16 s and d bosons between the U(5) and O(6) limits: the lowest L = 8 level

In the interacting boson model of a nucleus, 16 bosons occupy one s and five d states. With n_d the number of d bosons, d̃_m = (−1)^m d_(−m) and T_k = [d† × d̃] coupled to rank k,
H = 12 n_d − Q·Q + 5 T₄·T₄, Q = d†s + s†d̃,
in units of the quadrupole strength. Bound E, the lowest energy with angular momentum L = 8.

Bounds are rounded outwards (lower ones down, upper ones up), and gaps come from the printed numbers. In the pair matrices, diagonal elements are rounded down, and the others away from zero.

Q is a generator of O(6), and Q·Q = σ(σ + 4) − τ(τ + 3) in the labels of O(6) and O(5). Also T₄·T₄ = 18n_d(n_d + 5)/35 − [3τ(τ + 3) + L(L + 1)]/14. So at L = 8, H = f − σ(σ + 4), with f = (174/7) n_d + (18/7) n_d² − (1/14) τ(τ + 3) − 180/7, and E is at least the sum of the parts' minima. This L allows τ = 4, 5, 6, 7, 8, … with n_d = τ, τ + 2, …, and f is least at n_d = 4, τ = 4. With σ ≤ 16, E ≥ 790/7 − 320 ≥ −207.15. The two parts both conserve τ, and together are tridiagonal in n_d, since σ(σ + 4) = 16·20 − P†P with P = d̃·d̃ − s². At τ = 4 the diagonal is (−526/7, 10, 922/7, 290, 3394/7, 5014/7, 6890/7) and the off-diagonal −(√3432, √5400, √5712, √4560, √2520, √552), with no eigenvalue below −110.58. Next, τ = 5 has none below −79.02, τ = 6 none below −41.27 and τ = 7 none below 2.77, nor do the remaining τ. So E ≥ −110.58, which is sharp up to rounding, as these matrices are all of H.

H is also a sum over 120 pairs, once one-body terms are shared among 15 partners. On the pair states (s², d²) of spin 0, (sd, d²) of spin 2 and d² of spin 4, the pair Hamiltonian, rounded so that its lowest eigenvalues can only fall, is [−0.6667, −4.4722; −4.4722, 20.6666], [−1, 0; 0, 7.8095] and 2.8095, with lowest eigenvalues ≥ −1.5663, −1 and 2.8095. So E ≥ 120·(−1.5663) ≥ −187.96. Fixing ⟨L·L⟩ = 72 gives −133.14. That optimum is no state, since its unrounded moments give ⟨|d†s − s†d̃|²⟩ ≈ −82 and ⟨T₃·T₃⟩ ≈ −2.8.

Squares of one-body operators can't be negative, so they can be subtracted from H first, as can any multiple of L·L − 72, which vanishes in this sector. The best choice, rounded, is O₁†·O₁ + 0.47 (L·L − 72), with O₁ = −0.2 d†s + 0.3 s†d̃. The pair matrices become [−0.4114, −4.2039; −4.2039, 26.2006], [−1.0554, 0; 0, 10.5235] and −1.0565, with lowest eigenvalues ≥ −1.0597, −1.0554 and −1.0565. So E ≥ 120·(−1.0597) ≥ −127.17. Unrounded, the bound is −126.96. Reoptimized, it falls to −129.48 without the squares of rank 2, while any other one kind can be left out to these digits.

The lowest L = 8 states of the three symmetry limits, and diagonalization (602 states), give upper bounds. The relaxations' moments are uncertified.
source | bound on E | ⟨n_d⟩ | ⟨n_d²⟩ | ⟨Q·Q⟩ | ⟨T₄·T₄⟩
U(5) vibrator | ≤ −75.14 | 4.00 | 16.00 | 160.00 | 7.37
O(6) γ-soft rotor | ≤ 17.28 | 7.88 | 65.74 | 292.00 | 42.94
SU(3) rotor | ≤ 246.96 | 10.71 | 118.09 | 248.04 | 73.30
diagonalization | ≤ −110.57 | 4.64 | 22.59 | 228.17 | 12.39
with squares (30 ms) | ≥ −126.96 | 3.44 | 25.76 | 234.69 | 13.29
pairs and L·L (30 ms) | ≥ −133.14 | 1.94 | 31.06 | 226.08 | 13.93
So −110.58 ≤ E ≤ −110.57, with the lower bound from the tridiagonal matrices. Relative to the quadrupole energy 228.17, the gaps are 42% for the separate Casimirs, 9.9% for pairs with ⟨L·L⟩ fixed and 7.2% with squares. Those last two fix only the mean of L·L, and mixing 3/44 of the true L = 32 level into the L = 0 one meets that at the energy (3/44)·337.14 + (41/44)·(−153.22) ≈ −119.79, which no positivity condition could exclude.

Two lower bounds and the upper bound, for even L up to 8:
L | tridiagonal | with squares | E ≤
0 | −153.23 | −155.66 | −153.22
2 | −146.34 | −154.96 | −146.33
4 | −137.19 | −149.99 | −137.18
6 | −125.37 | −141.06 | −125.36
8 | −110.58 | −126.96 | −110.57
E(2) − E(0) lies between 6.88 and 6.90, and the ratio [E(4) − E(0)]/[E(2) − E(0)] between 2.32 and 2.34, which excludes a harmonic vibrator's 2 and a rigid rotor's 10/3.